44 particles with the inverse-cube repulsion 1/r³ in a periodic 2D cell

44 identical classical particles lie in a periodic cell of area 44, which is a 1 : √2 rectangle. They and their images interact by v(r) = 1/r³. Enclose e₀, the least value of the energy per particle e.

Bounds, including those on the frustration, are rounded outwards (lower ones down, upper ones up). Gaps come from the printed bounds.

The edges are 5.578, 7.888, and the wave exp(2πik·x) with indices (n₁ n₂) has k² = q/62.225, where q = 2n₁² + n₂². Take Ewald's split v = s + w with s = ∫ exp(−τr²) τ^(1/2) dτ/Γ(3/2) over τ > π, and let a hat denote the Fourier transform. Then e = b + ½ Σ s(r) + ½ Σ m ŵ(k). The first sum is over a particle's partners and images, averaged over particles, and the second over k ≠ 0, with m = |Σ exp(2πik·x)|²/1936. The constant is b = [ŵ(0) − w(0)]/2 = 4.18879. Both sums are nonnegative, so e₀ ≥ 4.188.

A Bravais lattice fits if its reciprocal basis has integer indices with determinant ±44. The best found are:
basis | q | first three r (partners) | ½ Σ s | ½ Σ m ŵ | e, at most
(4 −6) (2 8) | 68, 72 | 1.045 (2), 1.076 (2), 1.105 (2) | 0.15750 | 0.10352 | 4.4499
(1 8) (5 −4) | 66, 66 | 1.03 (4), 1.189 (2), 1.682 (2) | 0.1712 | 0.1108 | 4.4708
(5 −3) (3 7) | 59, 67 | 0.974 (2), 1.038 (2), 1.317 (2) | 0.200543 | 0.126172 | 4.5156
(2 7) (6 −1) | 57, 73 | 0.957 (2), 1.083 (2), 1.242 (2) | 0.20092 | 0.12592 | 4.5157
None of 304 numerical descents beats the first.

Following Delsarte and Yudin, move a function g(x) = Σ g_k cos(2πk·x)/44 from the first sum to the second. Both stay nonnegative if g lies below s summed over images and g_k ≥ −ŵ(k), and the bound rises by [g₀ − g(0)]/2. Linear programs find g, and Taylor bounds on boxes prove the inequality. Gaps are relative to the 0.261 between b and the upper bound. Unused waves have g_k = 0, so their ½ Σ m ŵ is dropped, which is listed for the best trial on the same scale. The relaxed (dual) optimum can give an unused wave an impossible m ≤ −0.002, and the first with k² < 5.5 is named.
q up to | waves | lower bound | gap | dropped | violated | seconds
19 | 46 | 4.210 | 92% | 40% | m(3 2) = −0.50 | 0.1
41 | 92 | 4.309 | 54% | 40% | m(3 5) = −0.68 | 0.3
68 | 154 | 4.344 | 41% | 23% | m(6 4) = −0.054 | 0.8
139 | 314 | 4.4455 | 1.7% | under 0.1% | m(0 12) = −0.084 | 0.7 (second of two passes)
209 | 468 | 4.4485 | 0.54% | under 0.1% | m(6 12) = −0.037 | 2.3
313 | 698 | 4.4486 | 0.50% | under 0.1% | m(10 11) = −0.0080 | 3.8
So 4.4486 ≤ e₀ ≤ 4.4499.

Some waves of the best certificate, with m averaged over those related by symmetry (uncertified; 0 means zero within the solvers' tolerance):
indices | number | q | k | ŵ | ŵ + g_k | m, relaxed | m, trial
(0 1) | 2 | 1 | 0.127 | 8.19 | 8.91 | 0 | 0
(1 0) | 2 | 2 | 0.179 | 6.74 | 7.41 | 0 | 0
(1 1) | 4 | 3 | 0.220 | 5.75 | 6.38 | 0 | 0
(2 7) | 4 | 57 | 0.957 | 0.0859 | 0.018 | 0 | 0
(4 5) | 4 | 57 | 0.957 | 0.0859 | 0.016 | 0 | 0
(5 3) | 4 | 59 | 0.974 | 0.0757 | 0.0087 | 0 | 0
(0 8) | 2 | 64 | 1.014 | 0.0554 | 0.0012 | 0 | 0
(1 8) | 4 | 66 | 1.030 | 0.0489 | 0 | 0.0082 | 0
(5 4) | 4 | 66 | 1.030 | 0.0489 | 0 | 0.012 | 0
(3 7) | 4 | 67 | 1.038 | 0.0460 | 0 | 0.091 | 0
(4 6) | 4 | 68 | 1.045 | 0.0432 | 0 | 0.35 | 0.50
(2 8) | 4 | 72 | 1.076 | 0.0338 | 0 | 0.45 | 0.50
(6 0) | 2 | 72 | 1.076 | 0.0338 | 0 | 0.090 | 0
(6 1) | 4 | 73 | 1.083 | 0.0318 | 0 | 0.14 | 0
(5 5) | 4 | 75 | 1.098 | 0.0281 | 0 | 0.015 | 0
(6 2) | 4 | 76 | 1.105 | 0.0265 | 0 | 0.30 | 0.50
(0 9) | 2 | 81 | 1.141 | 0.0196 | 0 | 0.019 | 0
(4 7) | 4 | 81 | 1.141 | 0.0196 | 0 | 0.089 | 0
(6 3) | 4 | 81 | 1.141 | 0.0196 | 0.0031 | 0 | 0
(3 8) | 4 | 82 | 1.148 | 0.0184 | 8.5×10⁻⁶ | 0 | 0
Over all waves, and from unrounded values, the trial's ½ Σ (ŵ + g_k) m is under 1% of the gap, and its pairs' s − g is the rest.

The infinite triangular crystal has e = 4.44637. This cell provably frustrates it, by between 0.0022 and 0.0036 per particle.